A particle in a convex hexagon

The vertices are A(0, 0), B(6, 1), C(8, 3), D(6, 7), E(1, 7) and F(0, 6). Bound the lowest eigenvalue λ of the continuum −∇² with hard walls.

Bounds are rounded outwards (lower ones down, upper ones up), and mean energies are rounded up. Gaps and errors come from the printed bounds.

Each side has a linear function d that vanishes on it, and a point's distance from it is d/|∇d|.

side | function | length | value at (4, 4) | length/distance
AB | d₁ = 6y − x | √37 | 20 | 37/20
BC | d₂ = y + 5 − x | 2√2 | 5 | 4/5
CD | d₃ = 19 − 2x − y | 2√5 | 7 | 10/7
DE | d₄ = 7 − y | 5 | 3 | 5/3
EF | d₅ = x + 6 − y | √2 | 6 | 1/3
FA | d₆ = x | 6 | 4 | 3/2

The area is S = 44.5, the perimeter P = 25.798, and the last column adds up to Q = 7.5786. As d₁ + 6d₄ + d₆ = 42, the inradius is R ≤ 42/(√37 + 6 + 1) ≤ 3.211. With j = 2.4048255… the first zero of J₀, the classical inequalities for convex regions give:

name | inequality | bound
Hersch | λ ≥ (π/2R)² | 0.2393
Makai | λ ≥ (πP/4S)² | 0.2073
Faber–Krahn | λ ≥ πj²/S | 0.4082
Pólya–Szegő | λ ≤ j²Q/2S | 0.4925
Pólya | λ ≤ (πP/2S)² | 0.8293

Next, |∇ψ|² = (∂yψ)² + (∂xψ)². The longest chords in these directions are (41/6)×(0, 1) (between E and (1, 1/6)) and 8×(1, 0) (between C and (0, 3)). On a chord t×v, the squared derivative along v costs at least π²/t², so λ ≥ π²(36/1681 + 1/64) ≥ 0.3655.

Barta's bound is the infimum of −∇²φ/φ for a positive φ. With φ = d₁^0.8 d₂^0.2 d₃^0.7 d₄^0.6 d₅^0.1 d₆^0.9 that ratio is

5.92/d₁² + 0.32/d₂² + 1.05/d₃² + 0.24/d₄² + 0.18/d₅² + 0.09/d₆² − 2.24/(d₁d₂) + 4.48/(d₁d₃) + 5.76/(d₁d₄) + 1.12/(d₁d₅) + 1.44/(d₁d₆) − 0.28/(d₂d₃) + 0.24/(d₂d₄) + 0.08/(d₂d₅) + 0.36/(d₂d₆) − 0.84/(d₃d₄) + 0.14/(d₃d₅) + 2.52/(d₃d₆) − 0.12/(d₄d₅) − 0.18/(d₅d₆).

Exact Bernstein coefficients on 11 triangles show it to be at least 0.282. At (3.5, 3.9), where d = (19.9, 5.4, 8.1, 3.1, 5.6, 3.5), it is 0.2831. This bound is below Faber–Krahn's.

Crouzeix–Raviart elements prove λ₂ ≥ 1.00, so Temple's bound is mean − variance/(1.00 − mean). The trial states are d₁d₂d₃d₄d₅d₆ times a polynomial. The mean energy and variance below belong to the polynomial that is best for Temple, and Rayleigh's upper bound has its own.

degree | terms | mean | variance | Temple | Rayleigh | gap/Rayleigh | time
0 | 1 | 0.4678 | 0.06438 | 0.3468 | 0.4678 | 26% | 6 ms
1 | 3 | 0.4539 | 0.05377 | 0.3554 | 0.4528 | 22% | 6 ms
2 | 6 | 0.4470 | 0.04282 | 0.3695 | 0.4420 | 16% | 8 ms
4 | 15 | 0.4643 | 0.03818 | 0.3930 | 0.4392 | 11% | 20 ms
6 | 28 | 0.45793 | 0.0300 | 0.4025 | 0.4385 | 8.2% | 30 ms
8 | 45 | 0.45574 | 0.0253 | 0.4092 | 0.43820 | 6.6% | 50 ms

Lehmann–Goerisch with 691 quintic finite-element functions gives 0.4379915 ≤ λ ≤ 0.4379919. Measured from the latter, Temple's error at degree 8 is about 140 times Rayleigh's. At B, with 144.5°, ψ grows as r^1.25, but these polynomials as r².